Twelve s and d bosons between the U(5), O(6) and SU(3) limits: the lowest L = 0 level

In the interacting boson model of a nucleus, twelve bosons occupy one s and five d states. With n_d the number of d bosons, d̃_m = (−1)^m d_(−m) and T_k = [d† × d̃] coupled to rank k,
H = 25 n_d − Q·Q − n_d², Q = d†s + s†d̃ − 0.4 (√7/2) T₂,
in units of the quadrupole strength. Bound E, the lowest energy with angular momentum L = 0.

After allowing for any numerical error, bounds are rounded outwards (lower ones down, upper ones up), and gaps come from the printed numbers. In the pair matrices, diagonal elements are rounded down, and the others away from zero.

Q = 0.6 Q′ + 0.4 Q″ mixes generators of O(6) and SU(3), so Q·Q = 0.6 Q′·Q′ + 0.4 Q″·Q″ − 0.42 T₂·T₂. In the labels σ of O(6) and τ of O(5), Q′·Q′ = σ(σ + 4) − τ(τ + 3), while Q″·Q″ = C/2 − 3L(L + 1)/8 with the SU(3) Casimir C = λ² + μ² + λμ + 3λ + 3μ, and T₂·T₂ = [4n_d(n_d + 5) − 4τ(τ + 3) + L(L + 1)]/14. So at L = 0, H = f − 0.6 σ(σ + 4) − 0.2 C, with f = 25.6 n_d − 0.88 n_d² + 0.48 τ(τ + 3), and E is at least the sum of the parts' minima. This L allows τ = 0, 3, 6, 9, 12 with n_d = τ, τ + 2, …, and f is least at n_d = 0, τ = 0. With σ ≤ 12 and C ≤ 24·27 (at λ = 24, μ = 0), E ≥ 0 − 115.2 − 129.6 ≥ −244.80. The first two parts both conserve τ, and together are tridiagonal in n_d, since σ(σ + 4) = 12·16 − P†P with P = d̃·d̃ − s². At τ = 0 the diagonal is (−36, −7.52, 23.52, 57.12, 93.28, 132, 173.28) and the off-diagonal −0.6·(√1320, √2520, √3024, √2640, √1560, √360), with no eigenvalue below −51.75. Next, τ = 3 has none below −9.75, τ = 6 none below 41.71 and τ = 9 none below 97.01, nor does the remaining τ. So E ≥ −51.75 − 129.6 ≥ −181.35.

H is also a sum over 66 pairs, once one-body terms are shared among 11 partners. On the pair states (s², d²) of spin 0, (sd, d²) of spin 2 and d² of spin 4, the pair Hamiltonian, rounded so that its lowest eigenvalues can only fall, is [−0.9091, −4.4722; −4.4722, 1.5709], [−0.3891, 1.4967; 1.4967, 2.2509] and 1.9709, with lowest eigenvalues ≥ −4.3101, −1.0648 and 1.9709. So E ≥ 66·(−4.3101) ≥ −284.47. Fixing ⟨L·L⟩ = 0 gives −188.97. That optimum is no state, since its unrounded moments give ⟨|d†s − s†d̃|²⟩ ≈ −136 and ⟨T₃·T₃⟩ ≈ −18.

Squares of one-body operators can't be negative, so they can be subtracted from H first, as can any multiple of L·L, which vanishes in this sector. The best choice, rounded, is O₁†·O₁ + 0.4 T₃·T₃ + 0.401 L·L, with O₁ = −0.48 d†s + 0.78 s†d̃ + 0.19 (√7/2) T₂. The pair matrices become [−1.1186, −2.7978; −2.7978, 6.7151], [−1.6634, 1.3901; 1.3901, 3.3826] and −2.0146, with lowest eigenvalues ≥ −2.0153, −2.0211 and −2.0146. So E ≥ 66·(−2.0211) ≥ −133.40. Unrounded, the bound is −133.17. Reoptimized, it falls to −153.47 without the squares of rank 2 and −133.39 without T₃·T₃, while any other one kind can be left out to these digits.

The lowest L = 0 states of the three symmetry limits, and diagonalization (358 states), give upper bounds. The relaxations' moments are uncertified.
source | bound on E | ⟨n_d⟩ | ⟨n_d²⟩ | ⟨Q·Q⟩
U(5) vibrator | ≤ −59.99 | 0 | 0 | 60.00
O(6) γ-soft rotor | ≤ −98.63 | 5.08 | 29.19 | 196.37
SU(3) rotor | ≤ −85.51 | 7.65 | 61.46 | 215.36
diagonalization | ≤ −126.76 | 3.85 | 18.88 | 204.15
with squares (30 ms) | ≥ −133.17 | 3.92 | 20.24 | 210.84
pairs and L·L (20 ms) | ≥ −188.97 | 3.55 | 42.59 | 235.11
So −133.17 ≤ E ≤ −126.76, with the lower bound from the unrounded squares, which aren't printed. Relative to the quadrupole energy 204.15, the gaps are 58% for the separate Casimirs, 27% for the tridiagonal bound, 30% for pairs with ⟨L·L⟩ fixed and 3.1% with squares.

Two lower bounds and the upper bound, for even L up to 8:
L | tridiagonal | with squares | E ≤
0 | −181.35 | −133.17 | −126.76
2 | −167.83 | −130.74 | −121.64
4 | −151.17 | −124.93 | −111.74
6 | −131.79 | −115.59 | −97.96
8 | −109.95 | −102.83 | −80.91
E(2) − E(0) lies between −3.98 and 11.53, so these bounds don't order the two.